A sum of squares for the cluster model in a field on an infinite decorated chain of three sites per cell

Each site has a spin ½ with Pauli matrices X, Y, Z, and a string is a product of these. H is the sum of h over all shifts of the site numbers by multiples of 3. Enclose the ground-state energy per cell, e₀, for
  (a) h = −2Z₁Z₂Z₃X₄Z₅Z₇ − 2Z₁X₂Z₃Z₄ − 2Z₃Z₅X₆Z₇Z₉ − 3X₁ − 3X₂ − 3X₃
  (b) h = −Z₁Z₂Z₃X₄Z₅Z₇ − Z₁X₂Z₃Z₄ − Z₃Z₅X₆Z₇Z₉ − X₁ − X₂ − X₃

Bounds are rounded outwards (lower ones down, upper ones up). Unless stated otherwise, percentages come from the rounded numbers as printed.

(a) Giving each term its own lowest eigenvalue, e₀ ≥ −15. The aim is to write the energy as a constant plus squares A†A, whose means cannot be negative. H is unchanged by shifts. Average the ground state over them, and write ≃ between operators that then have equal means. In A†A, two strings with real coefficients leave a cross term only if they commute, and a relative factor i reverses that. Take
  A₁ = 5 − 4Z₁X₂Z₃Z₄ − 3X₄ + 2iY₁X₂Z₃Z₄
    A₁†A₁ = 54 − 40Z₁X₂Z₃Z₄ − 30X₄ − 16X₁ − 12Y₁X₂Z₃Y₄ ≃ 54 − 40Z₁X₂Z₃Z₄ − 46X₁ − 12Y₁X₂Z₃Y₄
  A₂ = 2Z₁Z₂Z₃X₄Z₅Z₇ − Z₃Z₅X₆Z₇Z₉ − 2iZ₁Y₂Z₃X₄Z₅Z₇
    A₂†A₂ = 9 − 4Z₁Z₂X₄X₆Z₉ − 8X₂
  A₃ = 8 − 2Z₁Z₂Z₃X₄Z₅Z₇ − 2Z₃Z₅X₆Z₇Z₉ − 3X₃ − 2X₅ − 2X₇ − iZ₇X₈Z₉Y₁₀
    A₃†A₃ = 90 − 32Z₁Z₂Z₃X₄Z₅Z₇ − 32Z₃Z₅X₆Z₇Z₉ − 48X₃ − 32X₅ − 32X₇ + 8Z₁Z₂X₄X₆Z₉ + 12X₃X₅ + 12X₃X₇ + 8X₅X₇ + 4Y₇X₈Z₉Y₁₀ ≃ 90 − 32Z₁Z₂Z₃X₄Z₅Z₇ − 32Z₃Z₅X₆Z₇Z₉ − 48X₃ − 32X₂ − 32X₁ + 8Z₁Z₂X₄X₆Z₉ + 12X₃X₅ + 12X₃X₇ + 8X₂X₄ + 4Y₁X₂Z₃Y₄
  A₄ = 2X₃ − X₅ − X₇ + iZ₁X₂Y₃Z₄
    A₄†A₄ = 7 − 4X₃X₅ − 4X₃X₇ − 4Z₁X₂Z₃Z₄ + 2X₅X₇ ≃ 7 − 4X₃X₅ − 4X₃X₇ − 4Z₁X₂Z₃Z₄ + 2X₂X₄
  A₅ = 2X₂ − 2X₄ − iZ₁X₂Z₃Y₄
    A₅†A₅ = 9 − 8X₂X₄ − 4Z₁X₂Z₃Z₄
Let W = A₁†A₁ + 6A₂†A₂ + 3A₃†A₃ + 9A₄†A₄ + 5A₅†A₅, and compare it with the energy term by term:
operator | coefficient in W | in 48h
Z₁Z₂Z₃X₄Z₅Z₇ | 3·(−32) = −96 | −96
Z₁X₂Z₃Z₄ | −40 + 9·(−4) + 5·(−4) = −96 | −96
Z₃Z₅X₆Z₇Z₉ | 3·(−32) = −96 | −96
X₁ | −46 + 3·(−32) = −142 | −144
X₂ | 6·(−8) + 3·(−32) = −144 | −144
X₃ | 3·(−48) = −144 | −144
Y₁X₂Z₃Y₄ | −12 + 3·4 = 0 | 0
Z₁Z₂X₄X₆Z₉ | 6·(−4) + 3·8 = 0 | 0
X₃X₅ | 3·12 + 9·(−4) = 0 | 0
X₃X₇ | 3·12 + 9·(−4) = 0 | 0
X₂X₄ | 3·8 + 9·2 + 5·(−8) = 2 | 0
1 | 54 + 6·9 + 3·90 + 9·7 + 5·9 = 486 | 0
So 48h ≃ W − 486 − 2X₁ − 2X₂X₄. As ⟨W⟩ ≥ 0 and no string's mean exceeds 1 in size, e₀ ≥ (−486 − 2 − 2)/48 = −245/24 ≥ −10.2084.

For an upper bound, start from the state with X₁ = X₂ = X₃ = 1, repeated every three sites. With c = cos θ and s = sin θ, U = exp(iθG/2) has U†PU = cP + i·sPG if P anticommutes with G. Apply U, with all its repeats, in turn for
  G = Z₁X₂Y₃Z₄, c₁ = 40/41, s₁ = 9/41
  G = Z₃Y₅X₆Z₇Z₉, c₂ = 40/41, s₂ = 9/41
Only products of the fixed strings have nonzero means in the starting state, so ⟨Z₁Z₂Z₃X₄Z₅Z₇⟩ = 0, ⟨Z₁X₂Z₃Z₄⟩ = s₁ = 9/41, ⟨Z₃Z₅X₆Z₇Z₉⟩ = s₂ = 9/41, ⟨X₁⟩ = c₁²c₂ = 64000/68921, ⟨X₂⟩ = c₂ = 40/41, ⟨X₃⟩ = c₁c₂² = 64000/68921. This gives ⟨h⟩ = −2·(9/41) − 2·(9/41) − 3·(64000/68921) − 3·(40/41) − 3·(64000/68921) ≤ −9.3764.

Hence −10.2084 ≤ e₀ ≤ −9.3764, a gap of 8.9% of the trial energy's depth below the spectrum's mean (at 0). A ring of 12 sites gives −9.558 (uncertified). Of the unrounded lower bound's slack in that ring, in shares rounded to add up, the squares in turn hold 15%, 20%, 37%, 16%, 11%, and the leftover terms 1%.

(b) Term by term, e₀ ≥ −6. Average as before. Take
  A₁ = 2Z₁Z₂Z₃X₄Z₅Z₇ − 2Z₃Z₅X₆Z₇Z₉ − iZ₁Y₂Z₃X₄Z₅Z₇
    A₁†A₁ = 9 − 8Z₁Z₂X₄X₆Z₉ − 4X₂
  A₂ = 6 − 2Z₁Z₂Z₃X₄Z₅Z₇ − 2Z₃Z₅X₆Z₇Z₉ − 2X₃ − 2X₅ − X₇
    A₂² = 53 − 24Z₁Z₂Z₃X₄Z₅Z₇ − 24Z₃Z₅X₆Z₇Z₉ − 24X₃ − 24X₅ − 12X₇ + 8Z₁Z₂X₄X₆Z₉ + 8X₃X₅ + 4X₃X₇ + 4X₅X₇ ≃ 53 − 24Z₁Z₂Z₃X₄Z₅Z₇ − 24Z₃Z₅X₆Z₇Z₉ − 24X₃ − 24X₂ − 12X₁ + 8Z₁Z₂X₄X₆Z₉ + 8X₃X₅ + 4X₃X₇ + 4X₂X₄
  A₃ = 4X₃ − 2X₅ − X₇ + 3iZ₁X₂Y₃Z₄
    A₃†A₃ = 30 − 16X₃X₅ − 8X₃X₇ − 24Z₁X₂Z₃Z₄ + 4X₅X₇ ≃ 30 − 16X₃X₅ − 8X₃X₇ − 24Z₁X₂Z₃Z₄ + 4X₂X₄
  A₄ = 2 + X₂ − 3X₄ − 2iY₄X₅Z₆Z₇
    A₄†A₄ = 18 + 4X₂ − 12X₄ − 6X₂X₄ − 12Z₄X₅Z₆Z₇ ≃ 18 + 4X₂ − 12X₁ − 6X₂X₄ − 12Z₁X₂Z₃Z₄
Let W = 2A₁†A₁ + 2A₂² + A₃†A₃ + 2A₄†A₄:
operator | in W | in 48h
Z₁Z₂Z₃X₄Z₅Z₇ | 2·(−24) = −48 | −48
Z₁X₂Z₃Z₄ | −24 + 2·(−12) = −48 | −48
Z₃Z₅X₆Z₇Z₉ | 2·(−24) = −48 | −48
X₁ | 2·(−12) + 2·(−12) = −48 | −48
X₂ | 2·(−4) + 2·(−24) + 2·4 = −48 | −48
X₃ | 2·(−24) = −48 | −48
Z₁Z₂X₄X₆Z₉ | 2·(−8) + 2·8 = 0 | 0
X₃X₅ | 2·8 − 16 = 0 | 0
X₃X₇ | 2·4 − 8 = 0 | 0
X₂X₄ | 2·4 + 4 + 2·(−6) = 0 | 0
1 | 2·9 + 2·53 + 30 + 2·18 = 190 | 0
So 48h ≃ W − 190. As ⟨W⟩ ≥ 0, e₀ ≥ −95/24 ≥ −3.9584.

For an upper bound, start from the state with X₁ = X₂ = X₃ = 1, repeated every three sites. Apply U, with all its repeats, in turn for
  G = Z₁X₂Y₃Z₄, c₁ = 24/25, s₁ = 7/25
  G = Z₃Y₅X₆Z₇Z₉, c₂ = 24/25, s₂ = 7/25
  G = Z₁Z₂Y₃X₄Z₅Z₇, c₃ = 40/41, s₃ = 9/41
Then ⟨Z₁Z₂Z₃X₄Z₅Z₇⟩ = c₁c₂²s₃ = 124416/640625, ⟨Z₁X₂Z₃Z₄⟩ = s₁c₃ = 56/205, ⟨Z₃Z₅X₆Z₇Z₉⟩ = s₂c₃² = 448/1681, ⟨X₁⟩ = c₁²c₂c₃² = 884736/1050625, ⟨X₂⟩ = c₂c₃² = 1536/1681, ⟨X₃⟩ = c₁c₂²c₃ = 110592/128125. This gives ⟨h⟩ = −124416/640625 − 56/205 − 448/1681 − 884736/1050625 − 1536/1681 − 110592/128125 ≤ −3.3528.

Hence −3.9584 ≤ e₀ ≤ −3.3528, a gap of 18% of the trial energy's depth below the spectrum's mean (at 0). A ring of 12 sites gives −3.543. The squares hold 20%, 28%, 18%, 34%.